Envelope bounds from Coulomb and oscillator tangents

(a) A particle in three dimensions has H = −∇² + V with V = r² − 1/(r + 2) (ħ²/2m = 1). E(n, ℓ) is the level with n radial nodes and angular momentum ℓ. Enclose E(0, 1), E(0, 4) and E(1, 0).
(b) As in (a), with V = 4r² − 1/(r + 2).

Bounds are rounded outwards (lower ones down, upper ones up). Percentage gaps come from the rounded numbers as printed.

(a) Here V′ = 2r + 1/(r + 2)², and
  (r²V′)′ = 4r/(r + 2)³ + 6r² ≥ 0
  (V′/r)′ = −(3r + 2)/(r²(r + 2)³) ≤ 0
So V is convex in −1/r and concave in r². It lies above each tangent A − Z/r, with levels A − Z²/(2n + 2ℓ + 2)², and below each tangent B + ω²r², with levels B + ω(4n + 2ℓ + 3).

E(0, 1). The best Coulomb contact solves r³V′ = 8, near r = 1.40. At r = 4/3, Z = r²V′ = 3308/675 and A = V + rV′ = 773/150, so E ≥ 773/150 − (827/675)² > 3.65. For the oscillator r³V′ = 25/2 near 1.57. At r = 11/7, ω² = V′/(2r) = 14093/13750 and B = V − rV′/2 = −427/1250, so E ≤ −427/1250 + 5√(14093/13750) < 4.73.

E(0, 4). The best Coulomb contact solves r³V′ = 50, near r = 2.23. At r = 9/4, Z = r²V′ = 213273/9248 and A = V + rV′ = 69715/4624, so E ≥ 69715/4624 − (213273/92480)² > 9.75. For the oscillator r³V′ = 121/2 near 2.34. At r = 7/3, ω² = V′/(2r) = 2393/2366 and B = V − rV′/2 = −99/338, so E ≤ −99/338 + 11√(2393/2366) < 10.77.

E(1, 0). The best Coulomb contact solves r³V′ = 8, near r = 1.40. At r = 3/2, Z = r²V′ = 1359/196 and A = V + rV′ = 1291/196, so E ≥ 1291/196 − (1359/784)² > 3.58. For the oscillator r³V′ = 49/2 near 1.86. At r = 2, ω² = V′/(2r) = 65/64 and B = V − rV′/2 = −5/16, so E ≤ −5/16 + 7√(65/64) = 7√65/8 − 5/16 < 6.75.

The bounds, and their gap as a share of the state's kinetic energy, are
level | lower | upper | numerical (uncertified) | kinetic energy (uncertified) | gap
E(0, 1) | 3.65 | 4.73 | 4.709 | 2.53 | 43%
E(0, 4) | 9.75 | 10.77 | 10.764 | 5.53 | 18%
E(1, 0) | 3.58 | 6.75 | 6.714 | 3.53 | 90%

(b) Here V′ = 8r + 1/(r + 2)², and
  (r²V′)′ = 4r/(r + 2)³ + 24r² ≥ 0
  (V′/r)′ = −(3r + 2)/(r²(r + 2)³) ≤ 0
So V is convex in −1/r and concave in r².

E(0, 1). The best Coulomb contact solves r³V′ = 8, near r = 0.997. At r = 1, Z = r²V′ = 73/9 and A = V + rV′ = 106/9, so E ≥ 106/9 − (73/36)² = 9935/1296 > 7.6. For the oscillator r³V′ = 25/2 near 1.11. At r = 6/5, ω² = V′/(2r) = 12413/3072 and B = V − rV′/2 = −95/256, so E ≤ −95/256 + 5√(12413/3072) < 9.7.

E(0, 4). The best Coulomb contact solves r³V′ = 50, near r = 1.58. At r = 8/5, Z = r²V′ = 333776/10125 and A = V + rV′ = 123791/4050, so E ≥ 123791/4050 − (166888/50625)² > 19.6. For the oscillator r³V′ = 121/2 near 1.66. At r = 5/3, ω² = V′/(2r) = 4867/1210 and B = V − rV′/2 = −81/242, so E ≤ −81/242 + 11√(4867/1210) < 21.8.

E(1, 0). The best Coulomb contact solves r³V′ = 8, near r = 0.997. At r = 1, Z = r²V′ = 73/9 and A = V + rV′ = 106/9, so E ≥ 106/9 − (73/36)² = 9935/1296 > 7.6. For the oscillator r³V′ = 49/2 near 1.32. At r = 4/3, ω² = V′/(2r) = 3227/800 and B = V − rV′/2 = −9/25, so E ≤ −9/25 + 7√(3227/800) = 7√6454/40 − 9/25 < 13.7.

The bounds, and their gap as a share of the state's kinetic energy, are
level | lower | upper | numerical (uncertified) | kinetic energy (uncertified) | gap
E(0, 1) | 7.6 | 9.7 | 9.67 | 5.03 | 42%
E(0, 4) | 19.6 | 21.8 | 21.72 | 11.0 | 20%
E(1, 0) | 7.6 | 13.7 | 13.68 | 7.03 | 87%